How much frustration a ferromagnet on the triangular kagome lattice with the short diagonals of its dodecagons survives, J = (−1, J₂, −1, −1)

Spins 1/2 sit on the infinite triangular kagome lattice with the short diagonals of its dodecagons. Its 2D cell has nine sites (A1 to A3, B1 to B6), and B1(0,−1) is B1 shifted by (0,−1) cells. Each cell's 30 bonds form four symmetry classes:
class 1, J₁ = −1: A1–B1(0,−1), A1–B3(1,−1), A1–B4, A1–B6, A2–B1, A2–B2, A2–B4, A2–B5, A3–B2, A3–B3, A3–B5(−1,0), A3–B6 (making a connected net)
class 2, J₂ > 0: B1–B3(1,0), B1–B5, B2–B4, B2–B6, B3–B5(−1,0), B4–B6 (making triangles)
class 3, J₃ = −1: A1–A2, A1–A2(0,−1), A1–A3, A1–A3(1,−1), A2–A3, A2–A3(1,0) (short diagonals, making a connected net)
class 4, J₄ = −1: B1–B2, B1–B6(0,1), B2–B3, B3–B4(−1,1), B4–B5, B5–B6(1,0) (short diagonals, making hexagons)
H = Σ J Sᵢ·Sⱼ counts each bond once, with ħ = 1. Bound J₂*, the largest J₂ at which the fully polarized state is a ground state.

Bounds are rounded outwards (lower ones down, upper ones up), and a tiny safety margin can shift even round values. Gaps come from the printed bounds.

Let p₁, p₂, p₃, p₄ average the singlet projector Π = 1/4 − S·S by class. A cell's energy exceeds the polarized state's by 12p₁ − 6J₂p₂ + 6p₃ + 6p₄. Three spins obey aΠ₁₂ + bΠ₂₃ ≥ Π₁₃/(1/a + 1/b) for a, b > 0, like conductances in series. The path B1–A1(0,1)–B3(1,0) spans a class-2 bond. Sharing each ferromagnetic coupling among that path's symmetry copies gives 1 to each of its two class-1 bonds. So J₂* ≥ 1/(2 × 1) = 1/2.

To test a magnon, tilt the spins by small angles proportional to u = −3, 0, 0, 6, 7, 6, −6, −7, −6 on A1, A2, A3, B1, B2, B3, B4, B5, B6, changing sign with each step along the second axis. A bond's Π is then proportional to (Δu)², and by class Σ(Δu)² is 4 × 3² + 4 × 6² + 4 × 7² = 376, 4 × 13² = 676, 4 × 3² = 36 and 4 × 1² = 4. So J₂* ≤ (376 + 36 + 4)/676 = 8/13 < 0.616.

This optimized state lies below the polarized one for J₂ over its entry, by interval arithmetic.
state | J₂* ≤
one magnon, with Bloch phases (120°, −120°) per cell | 0.601
A search for compact bound states of two, three or four magnons found none that beats one magnon.

Spread the coefficients of 12p₁ − 6J₂p₂ + 6p₃ + 6p₄ over a cluster to make an operator W, perhaps with added terms whose weights cancel over equivalent places. If W ≥ 0, then summing its symmetry copies shows that no state lies below the polarized one, so J₂* ≥ J₂. Here is one of 12 clusters tried with tuned weights, the best trade-off of bound and simplicity in its size range:
I, B1 with its six neighbours: B1, B5, B3(1,0), A2, A1(0,1), B2, B6(0,1)
The table has the best J₂ at which a search by Newton's method certified each, to 0.001, with the number of free weights in brackets.
cluster | sites | equal weights | tuned weights | added pair terms | added four-site terms | gap relative to 0.601 | seconds
I | 7 | 0.294 | 0.599 (3) | none free | 0.599 (4) | 0.33% | 0.1

At J₂ = 0.59, number the sites of I from 1 to 7 and share out these weights evenly:
Π, class 1, total 12: 4.7 over 1–4, 1–5; 7.2 over 2–4, 3–5; 0.1 over 4–6, 5–7
Π, class 2, total −3.54: −2.84 over 1–2, 1–3; −0.7 over 2–3
Π, class 3, total 6: 6 over 4–5
Π, class 4, total 6: 6 over 1–6, 1–7
Interval Cholesky factorization proves W ≥ 0.015 outside the polarized multiplet, where it vanishes, so J₂* ≥ 0.59. The table's 0.599 comes from a separate certificate at that J₂, with the weights tuned to seven decimals.

The best lower bound is the table's entry for I with tuned weights, whose certificate isn't printed. So 0.599 ≤ J₂* ≤ 0.601. The two sides are only 0.002 apart.